Adsorbed layer on the square lattice, with a hard core, V₃ and V₅

The infinite square lattice consists of the integer points (x, y), with metric R² = x² + y². Each site has an occupation n = 0 or 1, and H = Σ V nᵢnⱼ, counting each pair once, with couplings labelled by symmetry class. No two particles may form a pair of class 1 or 2. The particles model adatoms on the hollow sites of an fcc(100) face, ignoring any lower symmetry of the substrate.

class | R² | example | pairs per site
1 | 1 | (0,0) to (1,0) | 2
2 | 2 | (0,0) to (1,1) | 2
3 | 4 | (0,0) to (2,0) | 2
5 | 8 | (0,0) to (2,2) | 2

Bound the least energy per site E₀ at each coverage θ from 0 to close packing, for (V₃, V₅) = (3, −2), (2, −1) and (12, −13).

With spatial averages θ = ⟨n⟩ and P = ⟨nᵢnⱼ⟩, the energy per site is E = 2V₃P₃ + 2V₅P₅. An inequality that holds in every state of a small cluster can be averaged over all the cluster's symmetry images. That makes it a linear constraint on these moments in any configuration, periodic or not. Below, a, b, c, … are the values on a cluster's sites, in order, and brackets give the classes of their pairs. Coexisting domains of two structures attain the chord between their points (θ, E). Kanamori's method proves a chord to be E₀ by writing E minus the chord as a sum of nonnegative terms.

For (3, −2), E = 6P₃ − 4P₅. A search of periodic cells suggests these structures, with moments (θ, P₃, P₅):
I: the empty lattice; (0, 0, 0); E = 0
II: particles only at (0,0), with periods (2,2), (2,−2) (8-site 2√2×2√2 cell); (1/8, 0, 1/8); E = −1/2
III: particles only where 2x − y ≡ 0 mod 6 (6-site cell); (1/6, 0, 1/12); E = −1/3
IV: particles only at (0,0), with periods (2,0), (0,2) (4-site 2×2 cell); (1/4, 1/4, 1/4); E = 1/2

On the pair a (0,0), b (2,2) [in class 5], L₁ = ⟨a(1−b)⟩ = θ − P₅ ≥ 0.
Chord I–II is exact, as E + 4θ = 4L₁ + 6P₃ ≥ 0.
On the 11-site cluster a (−1,0), b (0,0), c (1,0), d (2,0), e (−1,1), f (0,1), g (1,1), k (2,1), l (0,2), m (1,2), o (2,2), add these lines, whose means follow the arrows:
  a − (c + e + f + g + k) → −4θ
  bd + cm + eg + fk → 4P₃
  −(bo + dl) − 2am → −4P₅
  ce + dm − (ag + bm) → 0, in a further class 4, with R² = 5
  ek − ad → 0, in a further class 6, with R² = 9
Over 64 allowed states the least sum is −1, so L₂ = 1 − 4θ + 4P₃ − 4P₅ ≥ 0.
Chord II–III is exact, as E − (4θ − 1) = L₂ + 2P₃ ≥ 0.
On a (0,0), b (1,0), c (2,0), d (0,1), e (1,1), f (2,1), g (0,2), k (1,2), add:
  c + g − 2(a + b + d + e + f + k) → −10θ
  2(bk + df) + ac + ag → 6P₃
  −4cg → −4P₅
  2(af + ak) − (bg + cd + ck + fg) → 0, in class 4
Over 23 allowed states the least sum is −2, so L₃ = 1 − 5θ + 3P₃ − 2P₅ ≥ 0.
Chord III–IV is exact, as E − (10θ − 2) = 2L₃ ≥ 0.
On the square a (0,0), b (1,0), c (0,1), d (1,1) [all pairs excluded], only one particle fits, so L₄ = 1 − 4θ ≥ 0.
Also 1/4 − θ = (1/4)L₄, so IV is close-packed.

So at chemical potential μ the ground state has θ = 1/8 for −4 < μ < 4 and θ = 1/6 for 4 < μ < 10. A linear program at fixed θ also bounds E₀, starting from the range that the one-site moment leaves each term alone (Fréchet's inequalities). The table gives its bound at the θ of II, III and IV as larger clusters are admitted, and the worst gap there, relative to |E| = 1/2 of II.

θ | 1/8 | 1/6 | 1/4 | gap
each term alone (Fréchet) | −1/2 | −2/3 | −1 | 300%
plus L on ≤ 4 sites | −1/2 | −2/3 | −1 | 300%
plus L on ≤ 8 sites | −1/2 | −1/3 | 1/2 | 0
plus L on ≤ 11 sites | −1/2 | −1/3 | 1/2 | 0

For (2, −1), E = 4P₃ − 2P₅. The candidates are:
I: θ = 0, E = 0
II: θ = 1/8, E = −1/4
III: θ = 1/6, E = −1/6
V: particles only where 2x − y ≡ 0 mod 5 (5-site √5×√5 cell); (1/5, 0, 0); E = 0
VI: particles only where 2x + y ≡ 0 mod 4 (4-site cell); (1/4, 1/8, 0); E = 1/2

Chord I–II is exact, as E + 2θ = 2L₁ + 4P₃ ≥ 0.
Chord II–III is exact, as E − (2θ − 1/2) = (1/2)L₂ + 2P₃ ≥ 0.
Chord III–V is exact, as E − (5θ − 1) = L₃ + P₃ ≥ 0.
On a (0,0), b (1,0), c (0,1), d (1,1), e (2,1), f (1,2), g (2,2), add:
  −(b + c + d + e + f) → −5θ
  bf + ce → 2P₃
  −ag → −P₅
Over 15 allowed states the least sum is −1, so L₅ = 1 − 5θ + 2P₃ − P₅ ≥ 0.
Chord V–VI is exact, as E − (10θ − 2) = 2L₅ ≥ 0.
So θ = 1/8 for −2 < μ < 2, θ = 1/6 for 2 < μ < 5 and θ = 1/5 for 5 < μ < 10. At θ = 1/4 the linear program's bound, with Fréchet's inequalities always kept, drops from 1/2 to 1/3 without L₅. No other single L matters there.

For (12, −13), E = 24P₃ − 26P₅. The candidates are:
I: θ = 0, E = 0
II: θ = 1/8, E = −13/4
IV: θ = 1/4, E = −1/2

Chord I–II is exact, as E + 26θ = 26L₁ + 24P₃ ≥ 0.
Chord II–IV is exact, as E − (22θ − 6) = 2L₁ + 6L₂ ≥ 0.
So θ = 1/8 for −26 < μ < 22.

The searches whose results were kept took 0.3 s, with candidate clusters and inequalities already listed.